Critical couplings of the tail 1/r⁴ with interior r² in two dimensions, from Birman–Schwinger traces

In the continuum in two dimensions, H = −∇² − g v(r) (ħ = 1, mass ½), with v(r) = r² for r < 1 and v(r) = 1/r⁴ beyond. Bound states with |m| = 1 appear at couplings g₁ < g₂ < …. Bound the first two from the sums Tₙ = Σⱼ gⱼ⁻ⁿ, then repeat for |m| = 2 and for |m| = 3.

Bounds are rounded outwards (lower ones down, upper ones up). Percentages come from the printed numbers.

At zero energy and r < 1 the radial function is r f, with f″ + 3f′/r = −g v f and f(0) = 1, and for r > 1 the decaying radial function is h/r, with h″ − h′/r = −g v h and h(∞) = 1. They match when the Jost function D(g) = f h + (f′h − f h′)/2, at r = 1, vanishes. In f = Σ(−g)ⁿfₙ and h = Σ(−g)ⁿhₙ, each order multiplies by v and then turns r^p into r^(p+2)/((p + 2)(p + 4)) inside, and r^(−p) into r^(2−p)/((p − 2)p) outside. With D = Σ(−g)ⁿdₙ:

f₁ = r⁴/24 and h₁ = 1/(8r²), so at r = 1, f₁ = 1/24, f₁′ = 1/6, h₁′ = −1/4
d₁ = 1/8 + 1/4 = 3/8 = 0.375
f₂ = r⁸/1920 and h₂ = 1/(192r⁴), so at r = 1, f₂ = 1/1920, f₂′ = 1/240, h₂′ = −1/48
d₂ = 1/384 + 1/48 + 1/64 = 5/128 = 0.0390625
f₃ = r¹²/322560 and h₃ = 1/(9216r⁶), so at r = 1, f₃ = 1/322560, f₃′ = 1/26880, h₃′ = −1/1536
d₃ = 1/46080 + 1/2560 + 5/4608 + 1/2304 = 89/46080 ≈ 0.001931424
d₄ = 193/3440640, d₅ = 1331/1238630400, d₆ ≈ 1.461424×10⁻⁸

Decimals are shown rounded, and later steps use unrounded values. D is the determinant Π(1 − g/gⱼ) of a positive kernel, so T₁ = d₁, T₂ = d₁T₁ − 2d₂, and so on by Newton's identities:

T₂ = 9/64 − 5/64 = 1/16 = 0.0625
T₃ = 3/128 − 15/1024 + 89/15360 = 7/480 ≈ 0.01458333
T₄ = 7/1280 − 5/2048 + 89/122880 − 193/860160 = 1517/430080 ≈ 0.003527251
T₅ ≈ 0.0008581091, T₆ ≈ 0.0002089837

Positivity means Tₙ^(−1/n) < g₁ < Tₙ₋₁/Tₙ. By Bonferroni's inequalities, the first zero of D cut off at order n is a lower bound for odd n and an upper one for even n. A validated node count gives 4.1050565 < g₁ < 4.1050566, and brackets give each printed bound's relative error, from the middle of that interval.

n | Tₙ^(−1/n) | Tₙ₋₁/Tₙ | zero at order n
1 | 2.66 (35%) | none | 2.66 (35%)
2 | 4.00 (2.6%) | 6.00 (46%) | none
3 | 4.093 (0.29%) | 4.29 (4.5%) | 4.008 (2.4%)
4 | 4.1033 (0.043%) | 4.135 (0.73%) | 4.1138 (0.21%)
5 | 4.10479 (0.0065%) | 4.1105 (0.13%) | 4.10457 (0.012%)
6 | 4.105013 (0.0011%) | 4.1062 (0.028%) | 4.105078 (0.00052%)

Four traces also define a 2×2 Ritz problem, (T₁ − gT₂)(T₃ − gT₄) = (T₂ − gT₃)², or g² − (42450/803)g + 161280/803 = 0. Its roots G₁ ≈ 4.12046 and G₂ ≈ 48.744 give g₁ ≤ 4.121, 1.9 times closer than T₃/T₄, and g₂ ≤ 48.8. Taking G₂⁻⁴ ≈ 1.77×10⁻⁷ out of T₄ raises that trace's bound from 4.103372 to g₁ ≥ 4.103423, which removes 3.0% of its error. Taking G₁⁻² ≈ 0.058899 out of T₂ gives g₂ ≥ 16.6, which is 20% below the node count's g₂ ≈ 20.629.

For |m| = 2, the divisors are (p + 2)(p + 6) and (p − 2)(p + 2), and D = f h + (f′h − f h′)/4:
f₁ = r⁴/32 and h₁ = 1/(12r²), so at r = 1, f₁ = 1/32, f₁′ = 1/8, h₁′ = −1/6
d₁ = 1/16 + 1/8 = 3/16 = 0.1875
f₂ = r⁸/3072 and h₂ = 1/(384r⁴), so at r = 1, f₂ = 1/3072, f₂′ = 1/384, h₂′ = −1/96
d₂ = 1/1024 + 5/768 + 1/192 = 13/1024 ≈ 0.01269531
f₃ = r¹²/589824 and h₃ = 1/(23040r⁶), so at r = 1, f₃ = 1/589824, f₃′ = 1/49152, h₃′ = −1/3840
d₃ = 1/147456 + 7/73728 + 1/4096 + 1/9216 = 67/147456 ≈ 0.0004543728
d₄ = 213/20971520
T₂ = 9/256 − 13/512 = 5/512 = 0.009765625
T₃ = 15/8192 − 39/16384 + 67/49152 = 5/6144 ≈ 0.0008138021
T₄ = 5/32768 − 65/524288 + 67/786432 − 213/5242880 = 1151/15728640 ≈ 0.00007317861
Then g² − (139488/1265)g + 276480/253 = 0, so 10.812 ≤ g₁ ≤ 11.01 and, from T₂, 25.6 ≤ g₂ ≤ 99.3.

For |m| = 3, the divisors are (p + 2)(p + 8) and (p − 2)(p + 4), and D = f h + (f′h − f h′)/6:
f₁ = r⁴/40 and h₁ = 1/(16r²), so at r = 1, f₁ = 1/40, f₁′ = 1/10, h₁′ = −1/8
d₁ = 1/24 + 1/12 = 1/8 = 0.125
f₂ = r⁸/4480 and h₂ = 1/(640r⁴), so at r = 1, f₂ = 1/4480, f₂′ = 1/560, h₂′ = −1/160
d₂ = 1/1920 + 1/320 + 1/384 = 1/160 = 0.00625
f₃ = r¹²/967680 and h₃ = 1/(46080r⁶), so at r = 1, f₃ = 1/967680, f₃′ = 1/80640, h₃′ = −1/7680
d₃ = 1/322560 + 1/26880 + 7/76800 + 1/23040 = 47/268800 ≈ 0.0001748512
d₄ = 491/154828800
T₂ = 1/64 − 1/80 = 1/320 = 0.003125
T₃ = 1/2560 − 1/1280 + 47/89600 = 3/22400 ≈ 0.0001339286
T₄ = 3/179200 − 1/51200 + 47/2150400 − 491/38707200 = 247/38707200 ≈ 6.381242×10⁻⁶
Then g² − (164360/869)g + 3024000/869 = 0, so 19.89 ≤ g₁ ≤ 20.66 and, from T₃, 36.5 ≤ g₂ ≤ 169.

In these two cases node counts give g₁ ≈ 10.840 and 20.025, and g₂ ≈ 34.695 and 51.447, so g₂/g₁ goes from 5.03 to 3.20 and 2.57. Bargmann's 1/T₁ now falls short of g₁ by 51% and 60%, and T₂^(−1/2) by 6.6% and 11%. These intervals don't order the second |m| = 1 level and the first |m| = 3 level, which the node count puts at g ≈ 20.629 and 20.025.